Positive operators on three qubits: is AB + BA ≥ 0?

X, Y, Z are Pauli matrices, and a string is a product of them. Show that A and B are nonnegative, and decide whether AB + BA ≥ 0, as it would be for numbers.
  (a) A = 6 + Z₁X₂ + 3X₂Z₃ − 3Y₁Y₃; B = 7 − 2X₁X₂ − 3X₁X₃ − 3Z₁X₃
  (b) A = 5 + Z₁X₂ − 2X₂Z₃ − 2Y₁Y₃; B = 4 + X₁X₂ − 2X₁X₃ − 2Z₁X₃
  (c) A = 6 − 2Z₁X₂ − 2X₂Z₃ + 3Y₁Y₃; B = 5 − X₁X₂ + 3X₁X₃ + Z₁X₃
  (d) A = 5 + Z₁X₂ + 3X₂Z₃ − Y₁Y₃; B = 7 + 2X₁X₂ − 2X₁X₃ − 4Z₁X₃

Bounds are rounded outwards (lower ones down, upper ones up).

(a) A sum Σ aP of mutually anticommuting strings squares to Σ a², so it is at least −√(Σ a²). Splitting the terms into such groups,
  3X₂Z₃ − 3Y₁Y₃ ≥ −√(9 + 9) = −3√2
  Z₁X₂ ≥ −1
and A ≥ 5 − 3√2 ≥ 0.75. Likewise
  −3X₁X₃ − 3Z₁X₃ ≥ −√(9 + 9) = −3√2
  −2X₁X₂ ≥ −2
and B ≥ 5 − 3√2 ≥ 0.75. If A and B commuted, that would settle it. But AB − BA = −4iY₁ − 6iY₁X₂X₃ − 18iX₁X₂Y₃ − 30iZ₁X₂Y₃.

Anticommuting pairs drop out of the symmetric product: AB + BA = 84 − 6X₂X₃ + 14Z₁X₂ + 6X₁Z₃ + 42X₂Z₃ − 18Z₁Z₃ − 42Y₁Y₃ − 24X₁X₂ − 36X₁X₃ − 36Z₁X₃. The question is whether M = AB + BA = 84 + 2H is nonnegative, where H = −3X₂X₃ + 7Z₁X₂ + 3X₁Z₃ + 21X₂Z₃ − 9Z₁Z₃ − 21Y₁Y₃ − 12X₁X₂ − 18X₁X₃ − 18Z₁X₃.

Take these blocks side by side (unnormalized, with Z = 1 on ↑):
  4|↑↑⟩ − |↑↓⟩ − 3|↓↑⟩ + |↓↓⟩ on sites 1 and 3, with ⟨X₁⟩ = −26/27, ⟨Z₁⟩ = ⟨Z₁Z₃⟩ = 7/27, ⟨X₃⟩ = −14/27, ⟨Z₃⟩ = 23/27, ⟨X₁X₃⟩ = 14/27, ⟨X₁Z₃⟩ = −22/27, ⟨Y₁Y₃⟩ = ⟨Z₁X₃⟩ = −2/27
  |↑⟩ − |↓⟩ on site 2, with ⟨X₂⟩ = −1
A term's mean is the product of its parts' means in the blocks. This gives ⟨H⟩ = −3·(−1)·(−14/27) + 7·(7/27)·(−1) + 3·(−22/27) + 21·(−1)·(23/27) − 9·(7/27) − 21·(−2/27) − 12·(−26/27)·(−1) − 18·(14/27) − 18·(−2/27) = −1189/27 ≤ −44.0370. Then ⟨M⟩ = 84 + 2·(−1189/27) = −110/27 ≤ −4.0740, so the inequality is false. M's least eigenvalue (uncertified) is about −4.099.

(b) Grouping the terms,
  −2X₂Z₃ − 2Y₁Y₃ ≥ −√(4 + 4) = −2√2
  Z₁X₂ ≥ −1
and A ≥ 4 − 2√2 ≥ 1.17. Likewise
  −2X₁X₃ − 2Z₁X₃ ≥ −√(4 + 4) = −2√2
  X₁X₂ ≥ −1
and B ≥ 3 − 2√2 ≥ 0.17. But AB − BA = 2iY₁ − 4iY₁X₂X₃ + 8iX₁X₂Y₃ + 12iZ₁X₂Y₃.

Now AB + BA = 40 − 4X₂X₃ + 8Z₁X₂ + 4X₁Z₃ − 16X₂Z₃ − 8Z₁Z₃ − 16Y₁Y₃ + 10X₁X₂ − 20X₁X₃ − 20Z₁X₃. The question is whether M = AB + BA = 40 + 2H is nonnegative, where H = −2X₂X₃ + 4Z₁X₂ + 2X₁Z₃ − 8X₂Z₃ − 4Z₁Z₃ − 8Y₁Y₃ + 5X₁X₂ − 10X₁X₃ − 10Z₁X₃.

Take these blocks side by side:
  3|↑↑⟩ + 6|↑↓⟩ + 3|↓↑⟩ + |↓↓⟩ on sites 1 and 3, with ⟨X₁⟩ = ⟨Y₁Y₃⟩ = ⟨Z₁X₃⟩ = 6/11, ⟨Z₁⟩ = 7/11, ⟨X₃⟩ = ⟨X₁X₃⟩ = 42/55, ⟨Z₃⟩ = −19/55, ⟨X₁Z₃⟩ = 6/55, ⟨Z₁Z₃⟩ = −7/11
  |↑⟩ − |↓⟩ on site 2, with ⟨X₂⟩ = −1
This gives ⟨H⟩ = −2·(−1)·(42/55) + 4·(7/11)·(−1) + 2·(6/55) − 8·(−1)·(−19/55) − 4·(−7/11) − 8·(6/11) + 5·(6/11)·(−1) − 10·(42/55) − 10·(6/11) = −106/5 = −21.2. Then ⟨M⟩ = 40 + 2·(−21.2) = −2.4, so the inequality is false. M's least eigenvalue is about −2.494.

(c) Grouping the terms,
  −2X₂Z₃ + 3Y₁Y₃ ≥ −√(4 + 9) = −√13
  −2Z₁X₂ ≥ −2
and A ≥ 4 − √13 ≥ 0.39. Likewise
  3X₁X₃ + Z₁X₃ ≥ −√(9 + 1) = −√10
  −X₁X₂ ≥ −1
and B ≥ 4 − √10 ≥ 0.83. But AB − BA = 4iY₁ − 12iY₁X₂X₃ − 12iX₁X₂Y₃ + 2iZ₁X₂Y₃.

Now AB + BA = 60 − 4X₂X₃ − 20Z₁X₂ + 10X₁Z₃ − 20X₂Z₃ − 18Z₁Z₃ + 30Y₁Y₃ − 12X₁X₂ + 36X₁X₃ + 12Z₁X₃. The question is whether M = AB + BA = 60 + 2H is nonnegative, where H = −2X₂X₃ − 10Z₁X₂ + 5X₁Z₃ − 10X₂Z₃ − 9Z₁Z₃ + 15Y₁Y₃ − 6X₁X₂ + 18X₁X₃ + 6Z₁X₃.

Take these blocks side by side:
  3|↑⟩ + |↓⟩ on site 1, with ⟨X₁⟩ = 3/5, ⟨Y₁⟩ = 0, ⟨Z₁⟩ = 4/5
  |↑⟩ + |↓⟩ on site 2, with ⟨X₂⟩ = 1
  5|↑⟩ − 2|↓⟩ on site 3, with ⟨X₃⟩ = −20/29, ⟨Y₃⟩ = 0, ⟨Z₃⟩ = 21/29
This gives ⟨H⟩ = −2·(−20/29) − 10·(4/5) + 5·(3/5)·(21/29) − 10·(21/29) − 9·(4/5)·(21/29) − 6·(3/5) + 18·(3/5)·(−20/29) + 6·(4/5)·(−20/29) = −4533/145 ≤ −31.2620. Then ⟨M⟩ = 60 + 2·(−4533/145) = −366/145 ≤ −2.5241, so the inequality is false. M's least eigenvalue is about −2.555.

(d) Grouping the terms,
  3X₂Z₃ − Y₁Y₃ ≥ −√(9 + 1) = −√10
  Z₁X₂ ≥ −1
and A ≥ 4 − √10 ≥ 0.83. Likewise
  −2X₁X₃ − 4Z₁X₃ ≥ −√(4 + 16) = −2√5
  2X₁X₂ ≥ −2
and B ≥ 5 − 2√5 ≥ 0.52. But AB − BA = 4iY₁ − 4iY₁X₂X₃ − 12iX₁X₂Y₃ − 20iZ₁X₂Y₃.

Now AB + BA = 70 − 8X₂X₃ + 14Z₁X₂ + 20X₁Z₃ + 42X₂Z₃ − 4Z₁Z₃ − 14Y₁Y₃ + 20X₁X₂ − 20X₁X₃ − 40Z₁X₃. The question is whether M = AB + BA = 70 + 2H is nonnegative, where H = −4X₂X₃ + 7Z₁X₂ + 10X₁Z₃ + 21X₂Z₃ − 2Z₁Z₃ − 7Y₁Y₃ + 10X₁X₂ − 10X₁X₃ − 20Z₁X₃.

Take these blocks side by side:
  5|↑⟩ + |↓⟩ on site 1, with ⟨X₁⟩ = 5/13, ⟨Y₁⟩ = 0, ⟨Z₁⟩ = 12/13
  |↑⟩ − |↓⟩ on site 2, with ⟨X₂⟩ = −1
  5|↑⟩ + 2|↓⟩ on site 3, with ⟨X₃⟩ = 20/29, ⟨Y₃⟩ = 0, ⟨Z₃⟩ = 21/29
This gives ⟨H⟩ = −4·(−1)·(20/29) + 7·(12/13)·(−1) + 10·(5/13)·(21/29) + 21·(−1)·(21/29) − 2·(12/13)·(21/29) + 10·(5/13)·(−1) − 10·(5/13)·(20/29) − 20·(12/13)·(20/29) = −477/13 ≤ −36.6923. Then ⟨M⟩ = 70 + 2·(−477/13) = −44/13 ≤ −3.3846, so the inequality is false. M's least eigenvalue is about −3.450.